A moment bootstrap for the extended Hubbard model on the ladder with unequal legs at n = 1

Spin-½ electrons move on an infinite one-dimensional lattice with sites A and B in each cell. Each cell's bonds, with the far end's cell offset in brackets, are of three types:
  α (one leg): A–A(1), with t = 1, V = 0.5
  β (the other leg): B–B(1), with t = 0.8, V = 0.4
  γ (rungs): A–B, with t = 0.25, V = 0.12
Each site has three bonds.

  H = Σ_bonds [−t T_ij + V q_i q_j] + Σ_sites (U/2) q_i²,

with T_ij = Σ_σ (c†_iσ c_jσ + h.c.) and q_i = n_i − 1. Here U = 10. There is n = 1 electron per site, and e is the ground-state energy per site. Which families of operators raise the lower bound on e most?

Bounds on e are rounded outwards (lower ones down, upper ones up). Gaps and percentages come from the rounded bounds.

For any operators O_a, the matrix ⟨O_a† O_b⟩ is positive semidefinite. The expectation values (moments) of a ground state averaged over the symmetries of H, particle–hole included, obey this. So the least energy of all symmetric moments that do, and that have the given density, is a lower bound, which a sum of squares certifies. Sites are named by position, so B1 is site B of cell 1. The equations of motion
  [c↑(A1), H] = −[c↑(A0) + c↑(A2)] + 10(n↓(A1) − ½) c↑(A1) − 0.25 c↑(B1) + 0.5 [q(A0) + q(A2)] c↑(A1) + 0.12 q(B1) c↑(A1),
  [c↑(B1), H] = −0.8 [c↑(B0) + c↑(B2)] − 0.25 c↑(A1) + 10(n↓(B1) − ½) c↑(B1) + 0.4 [q(B0) + q(B2)] c↑(B1) + 0.12 q(A1) c↑(B1)
suggest which O to try.

Positive density matrices on single bonds, kept throughout, give e ≥ −0.7952. At that optimum the amplitudes g = ⟨c†_i↑ c_j↑⟩ around site A have Σg² = 3 × 0.337² ≈ 0.341, above Pauli's limit ⟨n↑⟩(1 − ⟨n↑⟩) = 0.500 × 0.500 ≈ 0.250. Operators are taken from windows: those of radius 0 to 3, counted in bonds, around the site B0 hold 1, 4, 8 and 12 sites. Taking as O every c_i and c†_i in the largest window gives −0.7142. That optimum has Σg² = 2 × 0.2645² + 0.2100² ≈ 0.184. The site is empty, spin up, spin down or doubly occupied with probabilities 0.038, 0.462, 0.462 and 0.038, for which Cauchy–Schwarz allows 0.462(√0.038 + √0.038)² ≈ 0.070, so no state has these moments. Adding b_iσ = (2n_i,−σ − 1)c_iσ gives −0.3386. With windows of radius 0, 1, 2 and 3 this bound is −0.7952, −0.5397, −0.3448 and −0.3386.

Upper bounds come from trial states. Uncorrelated sites, filled at random so as to minimize just the on-site terms, have energy 0. A Hartree–Fock state in a doubled cell (local spins up to 0.49, hardly any net spin) gives e ≤ −0.1761. Matrix-product states of bond dimension 16, 40 and 100 give e ≤ −0.2238, −0.2313 and −0.2327. A gap is the distance from a lower bound to −0.2327, relative to the energy 0.2327 gained over the uncorrelated sites.

Each round now tries every remaining family and keeps the best. One-site operators fill the window of radius 3, and the others that of radius 2, which has 9 bonds. Here a pair i, j is a bond; a triple i, j, k is any three connected sites; S is the spin. Adjoints and all spin components are included. The 4-site ρ is the density matrix of the sites A0 B0 A1 B1. A ground state also has ⟨[H, O]⟩ = 0, which is tried for number-conserving O of low degree whose equation needs no new moments. Trials above a size limit were skipped. Each entry is the rise of the rounded lower bound, in percent of the distance 0.1059 from −0.3386 to the upper bound, and 0 stands for anything under 0.05.
family | new moments at first | round 1 | round 2 | round 3 | round 4 | round 5
{n_i, n_i², S_i, c†_i c_j} | 110 | 12.2 | 3.3 | 0.8 | 0.1 | 0
{c_i c_i, c_i c_j} | 41 | 0 | 0 | 0 | 0 | 0
q_i c_j | 66 | 28.0 | 9.1 | 2.0 | kept | kept
S_i c_j | 83 | 56.3 | 16.2 | kept | kept | kept
c†_i c_j c_j | 64 | 2.6 | 0.3 | 0.5 | 0.7 | not tried
S_i S_j | 34 | 0 | 0 | 0 | 0 | 0
{c†_i b_j, b†_i b_j} | 202 | 0 | 0 | 0 | 0.1 | not tried
S_i b_j | 83 | 59.5 | kept | kept | kept | kept
c†_i c_j c_k | 529 | 7.2 | 1.0 | 0.8 | 1.4 | kept
c_i c_j c_k | 115 | 0 | 0 | 0 | 0.1 | 0
4-site ρ | 260 | 2.8 | 3.1 | 1.2 | 0.4 | 0.1
⟨[H, O]⟩ = 0 | 0 | no equations | no equations | no equations | 0.1 | 0
Most of what S_i c_j offered in round 1 is also supplied by S_i b_j. Most of what q_i c_j offered in round 1 is also supplied by S_i b_j.

In the ladder each row adds to those above it. The last columns are some uncertified means at one optimum. Sums and limits use their unrounded values.
added | moments | largest matrix | seconds for this solve alone | lower bound | gap | q_i² on A | q_i² on B | T_ij on α | T_ij on β | S_i·S_j on γ | Σg² | its Cauchy–Schwarz limit
bonds only | 20 | 4 | <0.1 | −0.7952 | 242% | 0.131 | 0.131 | 1.349 | 1.349 | −0.652 | 0.341 | 0.114
c_i | 25 | 12 | <0.1 | −0.7142 | 207% | 0.076 | 0.068 | 1.058 | 1.006 | −0.586 | 0.184 | 0.070
b_i | 41 | 24 | <0.1 | −0.3386 | 46% | 0.072 | 0.051 | 0.707 | 0.603 | −0.263 | 0.064 | 0.066
S_i b_j | 124 | 42 | <0.1 | −0.2756 | 18% | 0.067 | 0.045 | 0.629 | 0.508 | −0.151 | 0.050 | 0.063
S_i c_j | 258 | 60 | 0.1 | −0.2584 | 11% | 0.063 | 0.041 | 0.606 | 0.481 | −0.068 | 0.046 | 0.059
q_i c_j | 384 | 78 | 0.2 | −0.2563 | 10% | 0.063 | 0.039 | 0.603 | 0.471 | −0.123 | 0.046 | 0.059
c†_i c_j c_k | 1388 | 162 | 3 | −0.2548 | 9.5% | 0.062 | 0.039 | 0.600 | 0.466 | −0.117 | 0.045 | 0.058
4-site ρ | 1542 | 162 | 4 | −0.2547 | 9.5% | 0.062 | 0.039 | 0.600 | 0.466 | −0.102 | 0.045 | 0.058
A spin with three neighbours has Σ_j S_i·S_j ≥ −1.25. In the row 'b_i', site A holds a spin with probability 0.928, which allows −1.160, yet the sum is −1.238. The later rows respect this to 0.01 at that site.

From the bound −0.2547 after round 5, leaving out b_i costs 0.0178; c_i costs 0.0170; S_i b_j costs 0.0091; S_i c_j costs 0.0071; q_i c_j costs 0.0016; c†_i c_j c_k costs 0.0012; 4-site ρ costs 0.0001.

The gap 0.0220 of the best bound splits among the terms of H by the difference of their uncertified means:
term | coefficient per site | mean in the bound | in the best trial state | part of the gap
q_i² on A | 2.5 | 0.06236 | 0.05442 | −0.0199
q_i² on B | 2.5 | 0.03856 | 0.03593 | −0.0066
T_ij on α bonds | −0.5 | 0.60041 | 0.53434 | 0.0330
q_i q_j on α bonds | 0.25 | −0.02947 | −0.02590 | 0.0009
T_ij on β bonds | −0.4 | 0.46583 | 0.43535 | 0.0122
q_i q_j on β bonds | 0.2 | −0.01844 | −0.01718 | 0.0003
T_ij on γ bonds | −0.125 | 0.07389 | 0.05865 | 0.0019
q_i q_j on γ bonds | 0.06 | −0.00115 | −0.00067 | 0.00003
These approximate parts add up to 0.0218.

Result: −0.2547 ≤ e ≤ −0.2327, a gap of 9.5%. The best mean-field energy found, −0.1761, is too high by 0.0566 to 0.0786.